Zero-point energy of ³⁹K²⁸Si from local energies

The ⁴Σ⁻ state of ³⁹K²⁸Si, not rotating and with electron spin ignored, is modelled in cm⁻¹ on the whole line by

H = −0.9343 d²/dx² + V, V = 11680y² + 100y³ + 800y⁴, y = 1 − e⁻ˣ < 1.

Here x = 0.95(r − 3.074) for a bond length r in Å, and the reduced mass 16.284 u gives the kinetic coefficient K = 0.9343. V was fitted to CCSD(T)/def2-TZVPP energies from 2.72 to 3.66 Å (rms error 1 cm⁻¹ about its unrounded minimum) and made to keep a single well outside that range; the rounded numbers define H.

Enclose the lowest eigenvalue E₀, and test the spectroscopic formulas for ³⁹K²⁸Si against it. All claims are about this model, not about experiment.

Bounds, including any figure marked "at least", are rounded outwards (lower ones down, upper ones up). Slacks and percentages come from the printed numbers.

Expanding, V = 11680(x² − 0.9914x³ + 0.639x⁴ + …). Perturbation theory then gives levels Y₀₀ + ωₑ(v + ½) − ωₑxₑ(v + ½)², with ωₑ = 2√(0.9343·11680) = 208.927011, ωₑxₑ = 0.826440 and Dunham's constant Y₀₀ = 0.022983.

A Morse curve D(y − η)² has levels (2v + 1)√(KD)(1 − η) − K(v + ½)². With D = 11684.4 and η = −2×10⁻⁵, V minus that curve is about −4.674×10⁻⁶ − 0.4674y − 4.4y² + 100y³ + 800y⁴, which is at least −0.019 (lowest at y = −0.107). So

E₀ ≥ √(0.9343·11684.4)·1.00002 − 0.9343/4 − 0.019 ≥ 104.232.

For A = d/dx + W(y), H = K A†A + U with U = V − KW² + K(1 − y)dW/dy, so E₀ ≥ min U. A linear W repeats the Morse comparison. A term wy² in W would cancel the 100y³ at w ≈ 0.479, and keeps U bounded below for |w| < √(800/0.9343) = 29.3. Take

W = −0.49573 + 111.84y + 0.48y²,
U ≈ 104.2625 + 0.004565y − 6.85y² − 0.3124y³ + 799.8y⁴.

U has minima 104.2476 at y = −0.065 and 104.2481 at y = 0.065, so E₀ ≥ 104.247. That removes 31% of the Morse bound's slack. It is still 0.033 under the best upper bound below, 104.2796906. In an uncertified grid solution the discarded K⟨A†A⟩ accounts for 2.8×10⁻⁵ cm⁻¹, and the rest is the mean of U above the bound.

From above, take φ = exp(−111.5x − 112e⁻ˣ). Integrating by parts, 224⟨yⁿ⁺¹⟩ = (1 − n)⟨yⁿ⟩ + n⟨yⁿ⁻¹⟩, so ⟨y⟩ = 0.004464, ⟨y²⟩ = 0.00446428571, ⟨y³⟩ = 1.9930×10⁻⁵ and ⟨y⁴⟩ = 5.96116×10⁻⁵. The kinetic energy is 0.9343·111.5/2, and

E₀ ≤ ⟨H⟩ ≈ 52.0872250 + 52.1428571 + 0.0019930 + 0.0476893, at most 104.279765.

The local energy Hφ/φ ≈ 104.408 − 39.86y² + 100y³ + 800y⁴ has variance σ² = 0.030615. Also V ≥ 11700y² − 0.5, which puts E₁ above 311. Temple's inequality, E₀ ≥ ⟨H⟩ − σ²/(E₁ − ⟨H⟩), then lowers ⟨H⟩ by 0.030615/(311 − 104.279765) ≈ 0.0001481, to E₀ ≥ 104.279616.

Now multiply φ by a polynomial F(y). Any positive ψ gives Barta's bound E₀ ≥ min Hψ/ψ, which is the factorization with W = −ψ′/ψ; a linear program chooses F for it. Temple's bound uses the F of lowest energy (Ritz's). Each slack is the distance below 104.2796906, relative to the anharmonic shift |E₀ − ωₑ/2| = 0.184.

degree ≤ | Barta | slack | Temple | slack | Ritz (upper) | time
0 | 103.27 | 549% | 104.279616 | 0.041% | 104.279765 | 200 ms
2 | 104.241 | 21% | 104.279664 | 0.014% | 104.279702 | 400 ms
4 | 104.244 | 19% | 104.2796899 | 0.00038% | 104.2796907 | 400 ms
6 | 104.2786 | 0.59% | 104.2796905 | 5.4×10⁻⁵% | 104.2796906 | 700 ms
8 | 104.279656 | 0.019% | 104.2796905 | 5.4×10⁻⁵% | 104.2796906 | 1.4 s

Barta's certificate for degree ≤ 6 is F = 1 − 0.003958y + 0.06921y² − 0.103y³ − 1.038y⁴ − 0.718y⁵ + 0.8y⁶. Its local energy dips to 104.27865 at y = −0.132, 104.27866 at y = −0.011 and 104.27866 at y = 0.102, while φ has an rms width of 0.067 in y. Sturm's theorem shows that neither F nor (H − 104.2786)(Fφ)/φ has a root with y ≤ 1.

Barta's bound passes Temple's for φ alone at degree 8. For ³⁹K²⁸Si the best enclosure is 104.2796905 ≤ E₀ ≤ 104.2796906 cm⁻¹. Hence ωₑ/2 = 104.464 is too high by at least 0.18, ωₑ/2 − ωₑxₑ/4 = 104.2569 is too low by at least 0.022 and ωₑ/2 − ωₑxₑ/4 + Y₀₀ = 104.279879 is too high by at least 0.00018.

Gaps and ratios use the printed bounds unless stated. Intermediate decimals and uncertified values are each rounded from full precision, but the tested formulas use the printed constants. The final lower bound is the table's at degree 6, and the worked certificates are lower rungs.